Proving the ground-state spin of a seven-site cluster with nine bonds as a site energy varies

The seven sites have one orbital each, and the nine bonds are 1–2–…–7, 1–7, 2–7 and 3–6. The Hamiltonian is H = −t Σ hᵢⱼ + U Σ nᵢ↑nᵢ↓, where hᵢⱼ = Σσ (c†ᵢσ cⱼσ + h.c.) hops along a bond. Here t = −1 and U = 8, so energies are in units of |t|.

Let H(λ) be this Hamiltonian with the energy of sites 4 and 5 lowered by λ. E(S) is the finite model's lowest energy with four electrons and total spin S. Which spin is lowest at each point of 3 ≤ λ ≤ 6?

Lower bounds are rounded down, intervals where the spin is proved are rounded inwards, and those that contain a crossing outwards. Percentages come from the printed intervals.

Values on a grid prove nothing in between, but each E is a minimum of functions linear in λ, and so is concave. It therefore lies above the chord through any two lower bounds, between their points, and below the straight line ⟨H(λ)⟩ of any one trial state, whose slope is that state's occupation of the shifted sites, with a minus sign. The lower bounds below come from verified Cholesky factorizations (the numbers of multiplets are 196 for S = 0 and 210 for S = 1; 0.2 s in all), and the lines from the lowest state at each point, rounded upwards.

λ | E(0) ≥ | line above E(0) | E(1) ≥ | line above E(1) | other spins ≥
3 | −10.1036 | −4.3479 − 1.9185λ | −10.1844 | −4.6914 − 1.8309λ | −9.5792
4.2 | −12.4393 | −4.1749 − 1.9677λ | −12.4452 | −4.3661 − 1.9235λ | −11.8764
4.5 | −13.0309 | −4.1395 − 1.9758λ | −13.0244 | −4.3055 − 1.9375λ | −12.4581
6 | −16.0249 | −3.9063 − 2.0197λ | −15.9769 | −3.9568 − 2.0033λ | −15.3916

The lines above E(0) from λ = 4.5 and 6 meet at λ ≈ 5.31207, at a height of −14.6351. The nearest rival chord, under E(1), is at −14.6228 there and clears both ends too, so S = 0 on that whole interval. Between λ = 4.2 and 4.5, the chord under E(0) minus the line −4.3661 − 1.9235λ above E(1) goes from 0.0055 to −0.00905, which gives S = 1 from 4.2 up to 4.313. Between λ = 4.5 and 4.2, the chord under E(1) minus the line −4.1395 − 1.9758λ above E(0) goes from 0.0062 to −0.00734, which gives S = 0 from 4.5 down to 4.363. The points were chosen one at a time, each near the middle of a long stretch that was still open. Using every interval's chords and the lines from its two ends, they decide this much:

point added | proved | share of the range left open
3 and 6 | S = 1 on (3, 3.56); S = 0 on (5.47, 6) | 64%
4.5 | S = 1 on (3, 4.02); S = 0 on (4.43, 6) | 14%
4.2 | S = 1 on (3, 4.313); S = 0 on (4.361, 6) | 1.6%

The triplet and the singlet cross somewhere in 4.313 ≤ λ ≤ 4.361. At λ = 4.2 their lines' slopes are −1.9235 and −1.9677, so raising λ favours the singlet.